Contact forces on a line: energy bounds for ABCD with masses 4 : 1 : 1 : 1

Particles on a continuous line, at zero total momentum, have H = Σpᵢ²/2mᵢ − Σgᵢⱼ δ(xᵢ − xⱼ), with ħ = 1, masses m_A = 4, m_B = 1, m_C = 1 and m_D = 1, and couplings g_AB = 4, g_AC = 2, g_AD = 3, g_BC = 1, g_BD = 2 and g_CD = 2. Bound the bottom E of the spectrum of ABCD, and test its stability.

Bounds given as decimals are rounded outwards (lower ones down, upper ones up), and decimal values of ε down. Percentages come from the printed numbers.

Pairs. If the kinetic energy is shared out as Σaᵢⱼpᵢⱼ², with pᵢⱼ conjugate to xᵢ − xⱼ, each attractive pair contributes at least −g²/4a. With μ the reduced mass, the naive a = 1/(6μ) drops the pairs' overall motion, and Hall and Post's a = (mᵢ + mⱼ)/(2μΣm) does not. Their optimized version also mixes spectators' momenta into each pᵢⱼ (particles are numbered alphabetically). Percentages are gaps to the best upper bound, relative to its size.
The attractive pairs AB, AC, AD, BC, BD and CD get a = (5/24, 5/24, 5/24, 1/3, 1/3, 1/3) and E ≥ −96/5 − 24/5 − 54/5 − 3/4 − 3 − 3 = −831/20 (108%), or a = (25/56, 25/56, 25/56, 2/7, 2/7, 2/7) and E ≥ −224/25 − 56/25 − 126/25 − 7/8 − 7/2 − 7/2 ≥ −24.12 (20%). With p₁₂ = (p₁ − p₂)/2 + (19/68)p₃ + (9/34)p₄, p₁₃ = (p₁ − p₃)/2 + (22/59)p₂ + (37/118)p₄, p₁₄ = (p₁ − p₄)/2 + (25/82)p₂ + (19/82)p₃, p₂₃ = (p₂ − p₃)/2 + (25/156)p₁ + (19/156)p₄, p₂₄ = (p₂ − p₄)/2 + (7/118)p₁ and p₃₄ = (p₃ − p₄)/2 − (3/26)p₁ − (19/156)p₂, the shares can be a = (0.51504, 0.33637, 0.41916, 0.19084, 0.34251, 0.39341), rounded down, and E ≥ −22.88 (14%).

Orderings. Cut space into the orderings of the particles, and split each contact's g into shares y and y′ for the two orderings that meet there. In one ordering, give the particles numbers u that step up by y from left to right. Completing the squares |∂ᵢΨ + 2mᵢuᵢΨ|², with Σmu shifted to 0, absorbs those shares and leaves the energy ε = −2[Σmu² − (Σmu)²/Σm], so E ≥ min ε. One choice is y = g/2. Another is Barta's, 2mᵢuᵢ = −∂ᵢ ln ψ for ψ = exp(−Σκᵢⱼ|xᵢ − xⱼ|) with κ = μg, and then ε is ψ's local energy. Mirror images are counted together.
Here κ = 16/5 (AB), 8/5 (AC), 12/5 (AD), 1/2 (BC), 1 (BD) and 1 (CD).
ordering | ε for y = g/2 | 2mu from ψ | its ε
ABCD | −187/7 | −36/5, 17/10, 11/10, 22/5 | −18.21
ABDC | −244/7 | −36/5, 17/10, 12/5, 31/10 | −15.61
ACBD | −83/7 | −36/5, 1/10, 27/10, 22/5 | −19.81
ACDB | −124/7 | −36/5, 1/10, 12/5, 47/10 | −20.41
ADBC | −21 | −36/5, 2/5, 37/10, 31/10 | −18.21
ADCB | −21 | −36/5, 2/5, 21/10, 47/10 | −19.81
BACD | −124/7 | −47/10, −4/5, 11/10, 22/5 | −21.41
BADC | −167/7 | −47/10, −4/5, 12/5, 31/10 | −18.81
BCAD | −75/7 | −47/10, −21/10, 12/5, 22/5 | −473/20
BDAC | −115/7 | −47/10, −12/5, 4, 31/10 | −20.73
CABD | −164/7 | −31/10, −4, 27/10, 22/5 | −20.13
CBAD | −157/7 | −31/10, −37/10, 12/5, 22/5 | −441/20
Halving is limited by ABDC, where u = (0, 2, 3, 4) and E ≥ −2[29 − 9²/7] = −244/7 (74%). Barta's choice is limited by BCAD, and gives E ≥ −473/20 (18%).

Best shares. Maximizing min ε, with y + y′ ≥ g at each contact, is a convex problem, whose solution is rounded here. The last column compares its multipliers with the orderings' probabilities in the best one-term trial state, each rounded so that they add up to 1.
ordering | y | ε | probability
ABCD | 1.895, −0.235, 1.531 | −20.06 | 0.059 / 0.061
ABDC | 1.852, 0.524, 0.469 | −20.05 | 0.071 / 0.081
ACBD | 0.994, 1.235, 0.909 | −20.05 | 0.048 / 0.049
ACDB | 0.927, 1.187, 1.091 | −20.06 | 0.047 / 0.045
ADBC | 1.311, 1.476, −0.132 | −20.05 | 0.065 / 0.069
ADCB | 1.257, 0.813, 1.132 | −20.06 | 0.048 / 0.048
BACD | 2.105, 0.759, 1.507 | −20.05 | 0.101 / 0.097
BADC | 2.148, 1.41, 0.493 | −20.06 | 0.125 / 0.131
BCAD | 1.206, 1.241, 1.743 | −20.06 | 0.089 / 0.083
BDAC | 1.226, 1.59, 1.073 | −20.05 | 0.107 / 0.105
CABD | 1.006, 1.91, 0.774 | −20.05 | 0.116 / 0.112
CBAD | −0.206, 2.09, 1.689 | −20.05 | 0.124 / 0.119
So E ≥ −20.06, and with six decimals in y, E ≥ −20.050 (0.16%, 0.1 s).

Upper bounds. The state exp(−Σ c × gap between neighbours) is continuous if each rate c depends only on the two groups that the gap separates, and an ordering then has weight Π1/c, as does its mirror image.
Barta's ψ has c = 36/5 (A|BCD), 47/10 (B|ACD), 31/10 (C|ABD), 22/5 (D|ABC), 11/2 (AB|CD), 71/10 (AC|BD) and 34/5 (AD|BC), and the weighted mean of its unrounded ε gives E ≤ −19.95. Rates (7.4, 4.6, 3.2, 4.3, 5.7, 7.1, 6.7) give −19.996, and a sum of six such terms gives −20.018 (7.5 s).

Result. The same method bounds the fragments, whose energies are the break-up thresholds. For the whole cluster, −20.050 ≤ E ≤ −20.018. The thresholds obey E(ABD) ≥ −13.643, E(ABC) ≥ −9.350, E(ACD) ≥ −7.980 and E(CD) + E(AB) ≥ −7.400, and the rest are no lower than the last, so ABCD is stable by at least 6.3.